Where are the electrons of the astatine atom?

The astatine atom has 85 electrons and a fixed nucleus, with H = Σᵢ(−½∇ᵢ² − 85/rᵢ) + W (continuum, nonrelativistic, atomic units), where W sums 1/rᵢⱼ over 3570 pairs. Let n count the electrons within R of the nucleus. Bound ⟨n⟩ in an exact ground state, of energy E, for R = 0.024, 0.082, 0.22, 0.66 and 3.6 bohr.

Bounds are rounded outwards (lower ones down, upper ones up). The gap and percentages come from the printed numbers.

The Hartree–Fock determinant [Xe] 4f¹⁴ 5d¹⁰ 6s² 6p⁵ ²P° gives E ≤ −21266. So for any number t, a lower bound L on H + tn gives, in the ground state, t⟨n⟩ ≥ L − E ≥ L + 21266. Smearing the 85 electrons to Gaussians of width s lowers their repulsion, and their difference from a screening charge (charges q shaped like exp(−r²/a²)) has a positive Coulomb energy. Dropping that square gives Onsager's inequality W ≥ Σᵢu(rᵢ) − D, with u(r) = maxₛ[Σq erf(r/√(a² + s²))/r − 1/(√(2π)s)] and D = ΣΣqq′/√(π(a² + a′²)). That leaves independent electrons, whose lowest levels we add up. At t = 0, (q, a) = (4, 0.026), (16, 0.096), (37.5, 0.31), (25.6, 0.99) gives D ≤ 8365.09 (the unrounded sum of self-energies near 246, 1064, 1810, 264 and cross terms near 726, 544, 117, 2086, 465, 1044). At a few radii, with one term for each Gaussian and the smeared electron's self-energy last, adding the terms as rounded:

r | best s | u(r) | screened charge 85 − ru
0.01 | 0.013 | 149 + 186 + 136 + 29 − 31 = 469 | 80.3
0.03 | 0.017 | 110 + 179 + 136 + 29 − 23 = 431 | 72.1
0.1 | 0.037 | 39.9 + 132.9 + 131.0 + 29.1 − 10.8 = 322.1 | 52.8
0.3 | 0.087 | 13.3 + 53.3 + 101.5 + 28.2 − 4.6 = 191.7 | 27.5
1 | 0.31 | 4.00 + 16.00 + 37.45 + 21.18 − 1.29 = 77.34 | 7.7
3 | 1.2 | 1.33 + 5.33 + 12.49 + 8.48 − 0.33 = 27.30 | 3.1

Lower bounds on the filled levels of −½∇² − 85/r + u are 1s² −3157.27, 2s² −541.30, 2p⁶ −523.62, 3s² −133.33, 3p⁶ −124.48, 3d¹⁰ −107.54, 4s² −31.79, 4p⁶ −27.77, 4d¹⁰ −20.22, 4f¹⁴ −9.90, 5s² −6.42, 5p⁶ −4.95, 5d¹⁰ −2.44, 6s² −1.17, 6p⁵ −0.86, so E ≥ −13272.38 − 8365.09 ≥ −21638. That gap, 372 or 1.7% of the upper bound's size, gets divided by t, so t can't be small, while a large t distorts the atom.

The term tn is a barrier of radius R for t > 0, which bounds the count from below, and a well for t < 0, which bounds it from above. The screening is refitted each time. The table has the best t tried from a round series, and, if that gives information, a smaller and a larger one.

R | t | L | count
0.024 | 700 | −20275 | ≥ 1.4
0.024 | 1500 | −18881 | ≥ 1.5
0.024 | 3000 | −16823 | ≥ 1.4
0.024 | −700 | −23147 | ≤ 2.7
0.024 | −1500 | −25089 | ≤ 2.6
0.024 | −3000 | −29641 | ≤ 2.8
0.082 | 150 | −20188 | ≥ 7.1
0.082 | 300 | −18884 | ≥ 7.9
0.082 | 700 | −16343 | ≥ 7.0
0.082 | −150 | −23250 | ≤ 13.3
0.082 | −300 | −25059 | ≤ 12.7
0.082 | −700 | −30973 | ≤ 13.9
0.22 | 50 | −20277 | ≥ 19.7
0.22 | 100 | −19035 | ≥ 22.3
0.22 | 200 | −17127 | ≥ 20.6
0.22 | −50 | −23134 | ≤ 37.4
0.22 | −100 | −24825 | ≤ 35.6
0.22 | −200 | −28794 | ≤ 37.7
0.66 | 20 | −20481 | ≥ 39.2
0.66 | 50 | −19075 | ≥ 43.8
0.66 | 100 | −17463 | ≥ 38.0
0.66 | −20 | −22909 | ≤ 82.2
0.66 | −50 | −25125 | ≤ 77.2
0.66 | −100 | −29227 | ≤ 79.7
3.6 | 15 | −20543 | ≥ 48.2
3.6 | 30 | −19626 | ≥ 54.6
3.6 | 70 | −17630 | ≥ 51.9
3.6 | −700 | −81137 | ≤ 85.6 (no information)

For the barrier of height 100 and radius 0.22, (q, a) = (3.7, 0.025), (11.8, 0.087), (40.9, 0.33), (27.4, 1.1) gives D ≤ 7343.14 and, per electron, the lower bounds 1s² −3096.93, 2s² −475.42, 2p⁶ −459.21, 3s² −92.87, 3p⁶ −80.83, 3d¹⁰ −56.28, 4s² −26.43, 4p⁶ −22.45, 4d¹⁰ −15.35, 4f¹⁴ −10.93, 5s² −5.81, 5p⁶ −4.40, 5d¹⁰ −2.09, 6s² −0.90, 6p⁵ −0.61, so H + tn ≥ −11691.33 − 7343.14 ≥ −19035. Hence ⟨n⟩ ≥ (−19035 + 21266)/100 ≥ 22.3. Keeping the screening of t = 0 would give only 21.0.

For the well of depth 100 and radius 0.22, (q, a) = (4.5, 0.028), (20.7, 0.11), (32.8, 0.26), (24.9, 0.96) gives D ≤ 9687.74 and, per electron, the lower bounds 1s² −3216.75, 2s² −603.07, 2p⁶ −584.44, 3s² −185.84, 3p⁶ −179.64, 3d¹⁰ −167.43, 4s² −31.87, 4p⁶ −27.67, 4f¹⁴ −25.09, 4d¹⁰ −20.82, 5s² −6.43, 5p⁶ −4.99, 5d¹⁰ −2.72, 6s² −1.24, 6p⁵ −0.93, so H + tn ≥ −15136.45 − 9687.74 ≥ −24825. Hence ⟨n⟩ ≤ (−24825 + 21266)/(−100) ≤ 35.6. Keeping the screening of t = 0 would give only 37.3.

Taking the best rows, and that the count lies between 0 and 85:

R | subshells with ⟨r⟩ < R | determinant's count | certified count | enclosed charge 85 − ⟨n⟩
0.024 | 1s | 2.0 | 1.5 to 2.6 | 82.4 to 83.5
0.082 | 1s 2s 2p | 10.1 | 7.9 to 12.7 | 72.3 to 77.1
0.22 | 1s 2s 2p 3s 3p 3d | 28.0 | 22.3 to 35.6 | 49.4 to 62.7
0.66 | 1s 2s 2p 3s 3p 3d 4s 4p 4d 4f | 60.1 | 43.8 to 77.2 | 7.8 to 41.2
3.6 | 1s 2s 2p 3s 3p 3d 4s 4p 4d 4f 5s 5p 5d 6s 6p | 84.0 | 54.6 to 85.0 | 0.0 to 30.4

The intervals span 55%, 48%, 48%, 56% and 36% of the determinant's counts. On average at most 30.4 electrons lie beyond 3.6 bohr.